A particle in a convex hexagon

The vertices are A(0, 0), B(6, 0), C(8, 1), D(8, 6), E(6, 7) and F(3, 7). Bound the lowest eigenvalue λ of the continuum −∇² with hard walls.

Bounds are rounded outwards (lower ones down, upper ones up), and mean energies are rounded up. Gaps and errors come from the printed bounds.

Each side has a linear function d that vanishes on it, and a point's distance from it is d/|∇d|.

side | function | length | value at (5, 3) | length/distance
AB | d₁ = y | 6 | 3 | 2
BC | d₂ = 2y + 6 − x | √5 | 7 | 5/7
CD | d₃ = 8 − x | 5 | 3 | 5/3
DE | d₄ = 20 − x − 2y | √5 | 9 | 5/9
EF | d₅ = 7 − y | 3 | 4 | 3/4
FA | d₆ = 7x − 3y | √58 | 26 | 29/13

The area is S = 43.5, the perimeter P = 26.088, and the last column adds up to Q = 7.9173. As 3d₁ + 7d₃ + d₆ = 56, the inradius is R ≤ 56/(3 + 7 + √58) ≤ 3.179. With j = 2.4048255… the first zero of J₀, the classical inequalities for convex regions give:

name | inequality | bound
Hersch | λ ≥ (π/2R)² | 0.2441
Makai | λ ≥ (πP/4S)² | 0.2218
Faber–Krahn | λ ≥ πj²/S | 0.4176
Pólya–Szegő | λ ≤ j²Q/2S | 0.5263
Pólya | λ ≤ (πP/2S)² | 0.8875

Next, |∇ψ|² = (1/10)(∂xψ + 3∂yψ)² + (1/10)(3∂xψ − ∂yψ)². The longest chords in these directions are (7/3)×(1, 3) (between F and (2/3, 0)) and (53/24)×(3, −1) (between C and (11/8, 77/24)). On a chord t×v, the squared derivative along v costs at least π²/t², so λ ≥ π²(9/490 + 288/14045) ≥ 0.3836.

Barta's bound is the infimum of −∇²φ/φ for a positive φ. With φ = d₁ d₃^0.9 d₄^0.3 d₅^0.4 d₆^0.9 that ratio is

0.09/d₃² + 1.05/d₄² + 0.24/d₅² + 5.22/d₆² + 1.2/(d₁d₄) + 0.8/(d₁d₅) + 5.4/(d₁d₆) − 0.54/(d₃d₄) + 11.34/(d₃d₆) − 0.48/(d₄d₅) + 0.54/(d₄d₆) − 2.16/(d₅d₆).

Exact Bernstein coefficients on 10 triangles show it to be at least 0.316. At (5.1, 3.4), where d = (3.4, 7.7, 2.9, 8.1, 3.6, 25.5), it is 0.3175. This bound is below Faber–Krahn's.

Crouzeix–Raviart elements prove λ₂ ≥ 1.03, so Temple's bound is mean − variance/(1.03 − mean). The trial states are d₁d₂d₃d₄d₅d₆ times a polynomial. The mean energy and variance below belong to the polynomial that is best for Temple, and Rayleigh's upper bound has its own.

degree | terms | mean | variance | Temple | Rayleigh | gap/Rayleigh | time
0 | 1 | 0.58671 | 0.2337 | 0.0595 | 0.58671 | 90% | 7 ms
1 | 3 | 0.4882 | 0.0774 | 0.3453 | 0.4817 | 28% | 8 ms
2 | 6 | 0.5071 | 0.0800 | 0.3541 | 0.4693 | 25% | 10 ms
4 | 15 | 0.5419 | 0.07675 | 0.3846 | 0.4603 | 16% | 20 ms
6 | 28 | 0.5396 | 0.06851 | 0.3998 | 0.4579 | 13% | 40 ms
8 | 45 | 0.5317 | 0.0613 | 0.4086 | 0.45712 | 11% | 60 ms

Lehmann–Goerisch with 846 quintic finite-element functions gives 0.4565075 ≤ λ ≤ 0.4565077. Measured from the latter, Temple's error at degree 8 is about 78 times Rayleigh's. At E, with 153.4°, ψ grows as r^1.17, but these polynomials as r².